Do the charges −1, −1 and 1.1 bind at masses 1, 0.9 and 1?

In the 3D continuum (ħ = 1), three particles with masses 1, 0.9 and 1 and charges −1, −1 and 1.1 have
H = p₁²/2 + 5p₂²/9 + p₃²/2 + 1/r₁₂ − 1.1/r₁₃ − 1.1/r₂₃.
E is the bottom of the spectrum at zero total momentum, with no exchange symmetry imposed.

Final and intermediate bounds are rounded outwards (lower ones down, upper ones up), with their coefficients rounded in the safe direction. Percentages come from the printed numbers.

1. The threshold. The atom 13 has reduced mass 1/2 and energy −0.3025 and the atom 23 has reduced mass 9/19 and energy −1089/3800, so binding means E < −0.3025. Far away, particle 2 feels −1/(10r), which guarantees some binding but not how much.

2. One exponential. Any state's mean energy bounds E from above. Put r₁₂ = x + y, r₁₃ = x + z, r₂₃ = y + z, with volume r₁₂r₁₃r₂₃ dx dy dz. For the weight exp(−αx − βy − γz), let Π = αβγ. In units of 1/Π³, the overlap (the integral of 1) is 2(α + β + γ)(αβ + αγ + βγ) − 4Π, and the integral of 1/r₁₂ is 2α²β² + (α + β + γ)Π. By parts, ψ = e^(−F) has ⟨p²⟩ = ⟨∇²F⟩/2. Between two exponentials with exponents a, b and a′, b′ at a particle, its p² gives (a + b)(a′ + b′) − (ab′ + a′b)(1 − cos θ), with θ the angle there, and the integral of 1 − cos θ₁ is 4α²(β + γ). Take ψ = exp(−3r₁₃/2 − r₂₃/2).
ψ² has (α, β, γ) = (3, 1, 4), Π = 12 and overlap 2·8·19 − 4·12 = 256. 1/r₁₂ gives 2·3² + 96 = 114, 1/r₁₃ gives 2·12² + 96 = 384 and 1/r₂₃ gives 2·4² + 96 = 128.
Then p₁² gives (3/2)·384 = 576, p₂² gives (1/2)·128 = 64 and p₃² gives (3/2)·384 + (1/2)·128 = 640. The kinetic energy is (1/2)·576 + (5/9)·64 + (1/2)·640 = 5792/9 and the net attraction is −114 + 1.1·384 + 1.1·128 = 449.2.
Multiplying the exponents by λ gives ⟨H⟩ ≤ 2.51389λ² − 1.75468λ. At λ ≈ 0.3490, E ≤ −1.75468²/(4·2.51389) ≤ −0.30618. That is 1.2% below −0.3025.

3. Two exponentials. Take ψ = φ + 2χ/3, with φ = exp(−3r₁₃ − r₂₃) and χ = exp(−r₁₃ − 3r₂₃).
φ² has (α, β, γ) = (6, 2, 8), Π = 96 and overlap 2·16·76 − 4·96 = 2048. 1/r₁₂ gives 2·12² + 1536 = 1824, 1/r₁₃ gives 2·48² + 1536 = 6144 and 1/r₂₃ gives 2·16² + 1536 = 2048.
Then p₁² gives 3·6144 = 18432, p₂² gives 2048 and p₃² gives 3·6144 + 2048 = 20480. The kinetic energy is (1/2)·18432 + (5/9)·2048 + (1/2)·20480 = 185344/9 and the net attraction is −1824 + 1.1·6144 + 1.1·2048 = 7187.2.
φχ has (α, β, γ) = (4, 4, 8), Π = 128 and overlap 2·16·80 − 4·128 = 2048. 1/r₁₂ gives 2·16² + 2048 = 2560, 1/r₁₃ gives 2·32² + 2048 = 4096 and 1/r₂₃ gives 2·32² + 2048 = 4096. The three 1 − cos θ give 768, 768 and 2048.
Then p₁² gives 3·2048 = 6144, p₂² gives 3·2048 = 6144 and p₃² gives 16·2048 − 10·2048 = 12288. The kinetic energy is (1/2)·6144 + (5/9)·6144 + (1/2)·12288 = 37888/3 and the net attraction is −2560 + 1.1·4096 + 1.1·4096 = 6451.2.
χ² has (α, β, γ) = (2, 6, 8), Π = 96 and overlap 2·16·76 − 4·96 = 2048. 1/r₁₂ gives 2·12² + 1536 = 1824, 1/r₁₃ gives 2·16² + 1536 = 2048 and 1/r₂₃ gives 2·48² + 1536 = 6144.
Then p₁² gives 2048, p₂² gives 3·6144 = 18432 and p₃² gives 2048 + 3·6144 = 20480. The kinetic energy is (1/2)·2048 + (5/9)·18432 + (1/2)·20480 = 21504 and the net attraction is −1824 + 1.1·2048 + 1.1·6144 = 7187.2.
Relative to φ², the other two have the weights (4/3)·(3/4)³ = 9/16 and (4/9)·1³ = 4/9. The sums are about 4110.222 for the norm, 37255.11 for the kinetic energy and 14010.31 for the attraction.
Multiplying the exponents by λ gives ⟨H⟩ ≤ 9.06402λ² − 3.40865λ. At λ ≈ 0.1880, E ≤ −3.40865²/(4·9.06402) ≤ −0.32046.

Result: E ≤ −0.32046. The system is bound by at least 0.32046 − 0.3025 = 0.01796, or about 5.9% of the atom's binding energy. A large basis gives −0.32711 (uncertified), so the proof finds about 73% of the binding.
Step 3's state has ⟨1/r₁₂⟩ ≤ 0.187, ⟨1/r₁₃⟩ ≈ 0.428 and ⟨1/r₂₃⟩ ≈ 0.324. So it stays below −0.3025 while the coefficient of 1/r₁₂ is under 1 + 0.01796/0.187 ≥ 1.096.

Second case. Three particles with masses 1, 0.9 and 1 and charges −1, −1.1 and 1.1 have
H = p₁²/2 + 5p₂²/9 + p₃²/2 + 1.1/r₁₂ − 1.1/r₁₃ − 1.21/r₂₃.

1. The threshold. The atom 13 has reduced mass 1/2 and energy −0.3025 and the atom 23 has reduced mass 9/19 and energy −131769/380000, so binding means E < −131769/380000 ≈ −0.34676.

2. One exponential. Take ψ = exp(−r₁₃/2 − 13r₂₃/2).
ψ² has (α, β, γ) = (1, 13, 14), Π = 182 and overlap 2·28·209 − 4·182 = 10976. 1/r₁₂ gives 2·13² + 5096 = 5434, 1/r₁₃ gives 2·14² + 5096 = 5488 and 1/r₂₃ gives 2·182² + 5096 = 71344.
Then p₁² gives (1/2)·5488 = 2744, p₂² gives (13/2)·71344 = 463736 and p₃² gives (1/2)·5488 + (13/2)·71344 = 466480. The kinetic energy is (1/2)·2744 + (5/9)·463736 + (1/2)·466480 = 4430188/9 and the net attraction is −1.1·5434 + 1.1·5488 + 1.21·71344 = 86385.64.
Multiplying the exponents by λ gives ⟨H⟩ ≤ 44.8473λ² − 7.87041λ. At λ ≈ 0.08775, E ≤ −7.87041²/(4·44.8473) ≤ −0.34530. That is 0.42% above −131769/380000.

3. Two exponentials. Take ψ = φ + 0.8χ, with φ = exp(−5r₁₃ − 2r₂₃) and χ = exp(−r₁₃ − 5r₂₃).
φ² has (α, β, γ) = (10, 4, 14), Π = 560 and overlap 2·28·236 − 4·560 = 10976. 1/r₁₂ gives 2·40² + 15680 = 18880, 1/r₁₃ gives 2·140² + 15680 = 54880 and 1/r₂₃ gives 2·56² + 15680 = 21952.
Then p₁² gives 5·54880 = 274400, p₂² gives 2·21952 = 43904 and p₃² gives 5·54880 + 2·21952 = 318304. The kinetic energy is (1/2)·274400 + (5/9)·43904 + (1/2)·318304 = 2886688/9 and the net attraction is −1.1·18880 + 1.1·54880 + 1.21·21952 = 66161.92.
φχ has (α, β, γ) = (6, 7, 13), Π = 546 and overlap 2·26·211 − 4·546 = 8788. 1/r₁₂ gives 2·42² + 14196 = 17724, 1/r₁₃ gives 2·78² + 14196 = 26364 and 1/r₂₃ gives 2·91² + 14196 = 30758. The three 1 − cos θ give 2880, 3724 and 8788.
Then p₁² gives 5·8788 = 43940, p₂² gives 10·8788 = 87880 and p₃² gives 42·8788 − 27·8788 = 131820. The kinetic energy is (1/2)·43940 + (5/9)·87880 + (1/2)·131820 = 1230320/9 and the net attraction is −1.1·17724 + 1.1·26364 + 1.21·30758 = 46721.18.
χ² has (α, β, γ) = (2, 10, 12), Π = 240 and overlap 2·24·164 − 4·240 = 6912. 1/r₁₂ gives 2·20² + 5760 = 6560, 1/r₁₃ gives 2·24² + 5760 = 6912 and 1/r₂₃ gives 2·120² + 5760 = 34560.
Then p₁² gives 6912, p₂² gives 5·34560 = 172800 and p₃² gives 6912 + 5·34560 = 179712. The kinetic energy is (1/2)·6912 + (5/9)·172800 + (1/2)·179712 = 189312 and the net attraction is −1.1·6560 + 1.1·6912 + 1.21·34560 = 42204.8.
Relative to φ², the other two have the weights 1.6·(40/39)³ ≈ 1.726260 and 0.64·(7/3)³ ≈ 8.130370. The sums are about 82343.49 for the norm, 2095903 for the kinetic energy and 489955.5 for the attraction.
Multiplying the exponents by λ gives ⟨H⟩ ≤ 25.4532λ² − 5.95014λ. At λ ≈ 0.1169, E ≤ −5.95014²/(4·25.4532) ≤ −0.34773.

Result: E ≤ −0.34773. The system is bound by at least 0.34773 − 131769/380000 ≥ 0.00096, or about 0.28% of the atom's binding energy, which step 2's state missed. A large basis gives −0.35312 (uncertified), so the proof finds about 15% of the binding.
Step 3's state has ⟨1/r₁₂⟩ ≤ 0.146, ⟨1/r₁₃⟩ ≈ 0.222 and ⟨1/r₂₃⟩ ≈ 0.505. So it stays below −131769/380000 while the coefficient of 1/r₁₂ is under 1.1 + 0.00096/0.146 ≥ 1.1065.